Two fermions and an impurity in a one-dimensional trap

Two identical fermions A of mass 6 and an atom B of mass 1 move on a continuous line, each in a harmonic trap with ħ = ω = 1. Pairs repel by gδ(x − x′), with g(AB) = 1. E is the third level of odd parity of the internal motion, without the centre of mass's ½.

Bounds are rounded outwards (lower ones down, upper ones up). Gaps come from the printed numbers.

In mass-scaled coordinates this is a plane oscillator, where a pair of reduced mass μ makes a δ line of strength γ = g√μ: 1√(6/7) = 0.92582 for AB. Each ordering fills a wedge of angle φ, with cos²φ = 3 × (6/7)/6² = 1/14 (74.50°) for AAB and cos²φ = (6/7) × (6/7)/1² = 36/49 (31.00°) for ABA. Free levels are 2, 4, 4, 6, 6, 6, 8, 8, …, and hard cores on all three pairs give 1 + 360°/74.50° in AAB, so 4 ≤ E ≤ 5.833.

In the free states with (2, 1) and (0, 3) quanta along and across AA, √π V = 2 × 0.92582 × [[0.3008, 0.1518], [0.1518, 0.8078]] ≈ [[0.557, 0.281], [0.281, 1.496]], with eigenvalues 0.479 and 1.574, so first order estimates 4 + 1.574/√π = 4.888.

Weinstein weakens each line by letting it act on only n Hermite modes. With G their free resolvent, each negative eigenvalue of 1/γ + G(ε) is a level lifted above ε. Take ε = 4.36 and the mode x exp(−x²/2), which leaves 2.86 for the motion across. On one line G = Γ(−1.18)/2Γ(−0.68) = −0.6542. Between lines whose directions differ by θ, √π G = Σⱼ C(2j, j) 4⁻ʲ cos²ʲ⁻¹θ (cos²θ − 2j sin²θ)/(2j + 2 − ε):
AB and the other AB, θ = 180° − 31.00°: −√(36/49) × [−1/2.36 − (5/49)/0.36 − (216/2401)/1.64 − (2430/16807)/3.64 − 0.150/5.64 + …], so the whole series gives G = 0.4288.
On the normalized difference of the AB modes, 1/γ + G = 1.0801 − 0.6542 − 0.4288 ≈ −0.0029. Of three free levels under 4.36, two can stay, so E ≥ 4.36. At 4.41, 0.123 lifts zero of three, too few.

Rayleigh–Ritz with polynomials in each wedge's polar coordinates gives upper bounds. Gaps are relative to the shift from 4, about 0.654.
n | trial functions | lower | upper | gap | time
1 | hard cores | 4.36 | 5.84 | 226% | 30 ms
2 | 12 | 4.64 | 5.18 | 83% | 30 ms
4 | 40 | 4.65417 | 4.65451 | 0.052% | 50 ms
8 | 84 | 4.654419 | 4.654448 | 0.0044% | 60 ms
16 | 180 | 4.6544435 | 4.6544475 | 0.00061% | 0.15 s
32 | 288 | 4.65444680 | 4.65444745 | 9.9×10⁻⁵% | 0.47 s
So 4.65444680 ≤ E ≤ 4.65444745.

The same methods enclose the other low levels of this symmetry.
level | free | bounds (lower at n = 8) | all cores hard
lowest | 2 | [2.685626, 2.685637] | 1 + 180°/74.50° ≈ 3.416 in AAB
second | 4 | [4.324949, 4.324953] | 3 + 180°/74.50° ≈ 5.416 in AAB
fourth | 6 | [6.025163, 6.025164] | 1 + 180°/31.00° ≈ 6.806 in ABA
fifth | 6 | [6.276251, 6.276262] | 5 + 180°/74.50° ≈ 7.416 in AAB
sixth | 6 | [6.624619, 6.624682] | 3 + 360°/74.50° ≈ 7.832 in AAB

Scaling all couplings:
g(AB) | lower at n = 16 | upper
0.1 | 4.0861659 | 4.0861660
0.5 | 4.3815376 | 4.3815386
2 | 4.9813935 | 4.9814030
10 | 5.6730403 | 5.6730406